Order of two Bloch levels at k = (1/2, 1/2, 0) in a body-centred orthorhombic lattice with space group Ibam

A particle in the infinite continuum has H = −∇² + V, with

V = −C₁ − 0.6 C₂ + C₃
C₁ = cos x cos y
C₂ = cos 2x
C₃ = sin 2x sin y cos z

The coordinates are the phases bᵢ·r of the conventional cell's reciprocal basis, so ∇² = ∂x² + 0.75∂y² + 1.25∂z², with energies in units of ħ²b₁²/2m. Reciprocal vectors G = (h, j, l) have integer entries with h + j + l even, and |G|² = h² + 0.75j² + 1.25l².

At Bloch vector k = (1/2, 1/2, 0), sector A is even under (x, y, z) → (−x, −y, z) and (−x, −y, −z). Sector B is even under (x, y, −z), and odd under (−x, −y, −z). Bound their lowest levels, E_A and E_B, and Δ = E_B − E_A.

Bounds are rounded outwards (lower ones down, upper ones up), and each term in a sum's upper bound is rounded up. Percentages, and bounds on Δ for this V, come from the printed numbers.

Term by term V ≥ −(1×1 + 0.6×1 + 1×1) = −2.6, and subdividing the cell proves V ≥ v = −1.61.

Sector A has symmetrized waves of kinetic energy 0.4375, 1.6875, 1.9375, …, of which nine are needed.

function | kinetic energy t | mean square
f₁ = cos(x/2 + y/2) | 0.4375 | 1/2
f₂ = cos(x/2 − 3y/2) | 1.9375 | 1/2
f₃ = cos(3x/2 − y/2) | 2.4375 | 1/2
f₄ = cos(3x/2 + y/2) cos z | 3.6875 | 1/4
f₅ = cos(3x/2 + 3y/2) | 3.9375 | 1/2
f₆ = cos(3x/2 − 3y/2) cos z | 5.1875 | 1/4
f₇ = cos(5x/2 + y/2) | 6.4375 | 1/2
f₈ = cos(5x/2 − y/2) cos z | 7.6875 | 1/4
f₉ = cos(5x/2 + 3y/2) cos z | 9.1875 | 1/4

C₁f₁ = (1/4) f₁ + (1/4) f₂ + (1/4) f₃ + (1/4) f₅
C₂f₁ = (1/2) f₃ + (1/2) f₇
C₃f₁ = −(1/4) f₄ + (1/4) f₆ + (1/4) f₈ − (1/4) f₉
Vf₁ = −0.25 f₁ − 0.25 f₂ − 0.55 f₃ − 0.25 f₄ − 0.25 f₅ + 0.25 f₆ − 0.3 f₇ + 0.25 f₈ − 0.25 f₉

So f₁ has energy θ = 0.4375 − 0.25 = 0.1875, and squared couplings (after normalization) w₂ = 0.25² = 0.0625, w₃ = 0.55² = 0.3025, w₄ = 0.25²/2 = 0.03125, w₅ = 0.25² = 0.0625, w₆ = 0.25²/2 = 0.03125, w₇ = 0.3² = 0.09, w₈ = 0.25²/2 = 0.03125 and w₉ = 0.25²/2 = 0.03125. Orthogonal to f₁, H ≥ t + v ≥ 1.6875 − 1.61 = 0.0775. By the Schur complement, any E below 0.0775 with Σ w/(t + v − E) ≤ θ − E is a lower bound. At E = −0.27 the sum is 0.0625/0.5975 + 0.3025/1.0975 + 0.03125/2.3475 + 0.0625/2.5975 + 0.03125/3.8475 + 0.09/5.0975 + 0.03125/6.3475 + 0.03125/7.8475 ≤ 0.105 + 0.276 + 0.014 + 0.025 + 0.009 + 0.018 + 0.005 + 0.004 = 0.456, and θ − E = 0.4575, so E_A ≥ −0.27. Temple's inequality gives nothing from f₁, since 0.0775, the bound on the sector's second level, doesn't exceed θ. V averages 0 in f₃, so f₁ + u f₃ has energy (0.1875 − 1.1 u + 2.4375 u²)/(1 + u²), and u = 0.23 gives E_A ≤ 0.07.

Sector B starts at t = 0.4375, 1.6875, 1.9375, …, of which nine are needed.

function | t | mean square
g₁ = sin(x/2 + y/2) | 0.4375 | 1/2
g₂ = sin(x/2 − 3y/2) | 1.9375 | 1/2
g₃ = sin(3x/2 − y/2) | 2.4375 | 1/2
g₄ = sin(3x/2 + y/2) cos z | 3.6875 | 1/4
g₅ = sin(3x/2 + 3y/2) | 3.9375 | 1/2
g₆ = sin(3x/2 − 3y/2) cos z | 5.1875 | 1/4
g₇ = sin(5x/2 + y/2) | 6.4375 | 1/2
g₈ = sin(5x/2 − y/2) cos z | 7.6875 | 1/4
g₉ = sin(5x/2 + 3y/2) cos z | 9.1875 | 1/4

C₁g₁ = −(1/4) g₁ − (1/4) g₂ + (1/4) g₃ + (1/4) g₅
C₂g₁ = −(1/2) g₃ + (1/2) g₇
C₃g₁ = (1/4) g₄ − (1/4) g₆ + (1/4) g₈ − (1/4) g₉
Vg₁ = 0.25 g₁ + 0.25 g₂ + 0.05 g₃ + 0.25 g₄ − 0.25 g₅ − 0.25 g₆ − 0.3 g₇ + 0.25 g₈ − 0.25 g₉

Here θ = 0.4375 + 0.25 = 0.6875, and w₂ = 0.25² = 0.0625, w₃ = 0.05² = 0.0025, w₄ = 0.25²/2 = 0.03125, w₅ = 0.25² = 0.0625, w₆ = 0.25²/2 = 0.03125, w₇ = 0.3² = 0.09, w₈ = 0.25²/2 = 0.03125 and w₉ = 0.25²/2 = 0.03125. E must stay below 1.6875 − 1.61 = 0.0775. At E = 0.07 the sum is 0.0625/0.2575 + 0.0025/0.7575 + 0.03125/2.0075 + 0.0625/2.2575 + 0.03125/3.5075 + 0.09/4.7575 + 0.03125/6.0075 + 0.03125/7.5075 ≤ 0.243 + 0.004 + 0.016 + 0.028 + 0.009 + 0.019 + 0.006 + 0.005 = 0.330, and θ − E = 0.6175, so E_B ≥ 0.07. Temple fails, as 0.0775 ≤ θ. V averages 0 in g₂, so g₁ + u g₂ has energy (0.6875 + 0.5 u + 1.9375 u²)/(1 + u²), and u = −0.19 gives E_B ≤ 0.64.

So far 0 ≤ Δ ≤ 0.91, which leaves the order open. Now let P project on a sector's n functions of least kinetic energy, listed above or not. Ritz's upper bound ignores the rest. Schur's lower bound keeps the couplings to them, but lowers V to −1.61 among them. Aronszajn's lowers W = V + 1.61 ≥ 0 to WP(PWP)⁻¹PW, and also bounds the second level, which Temple's inequality needs.

sector | n | Ritz (upper) | Schur | Aronszajn | Temple | (upper − best lower)/splitting | time
A | 1 | 0.19 | −0.27 | −0.18 | no bound | 61% | 5 ms
A | 3 | 0.16 | −0.25 | −0.16 | −0.59 | 53% | 5 ms
A | 7 | −0.013 | −0.060 | −0.056 | −0.214 | 7.1% | 5 ms
A | 16 | −0.0427 | −0.0502 | −0.0499 | −0.0909 | 1.2% | 6 ms
A | 36 | −0.04872 | −0.04903 | −0.04903 | −0.05236 | 0.051% | 8 ms
A | 80 | −0.0489977 | −0.0490004 | −0.0490003 | −0.0490522 | 0.00043% | 18 ms
B | 1 | 0.69 | 0.07 | 0.07 | no bound | 102% | 4 ms
B | 3 | 0.64 | 0.47 | 0.50 | −1.12 | 23% | 4 ms
B | 7 | 0.592 | 0.542 | 0.546 | 0.388 | 7.6% | 5 ms
B | 16 | 0.5610 | 0.5557 | 0.5558 | 0.5268 | 0.86% | 6 ms
B | 36 | 0.55676 | 0.55664 | 0.55664 | 0.55505 | 0.020% | 8 ms
B | 80 | 0.5566576 | 0.5566542 | 0.5566543 | 0.5565849 | 0.00054% | 18 ms

Hence 0.6056520 ≤ Δ ≤ 0.6056579, and A is lower. Among all the levels at this k (uncertified), E_A is band 1 and E_B is band 2.

First-order perturbation theory gives Δ = 0.5. Second order gives 0.1875 − 0.0625/1.5 − 0.3025/2 − 0.03125/3.25 − 0.0625/3.5 − 0.03125/4.75 − 0.09/6 − 0.03125/7.25 − 0.03125/8.75 ≈ −0.0623 for A, which is provably too low, by about 2.2% of |Δ|. For B it gives 0.6875 − 0.0625/1.5 − 0.0025/2 − 0.03125/3.25 − 0.0625/3.5 − 0.03125/4.75 − 0.09/6 − 0.03125/7.25 − 0.03125/8.75 ≈ 0.5877, which is provably too high, by about 5.1% of |Δ|.

By Hellmann–Feynman, ⟨C⟩ is a level's slope in that term's amplitude. The means in the converged states are uncertified, and the last column is proved.

term | mean in f₁ | in state A | in g₁ | in state B | Δ without the term
C₁ | 1/4 | 0.48 | −1/4 | −0.09 | [−0.000001, 0.000001]
C₂ | 0 | 0.29 | 0 | 0.12 | [0.485, 0.486]
C₃ | 0 | −0.03 | 0 | −0.06 | [0.618, 0.619]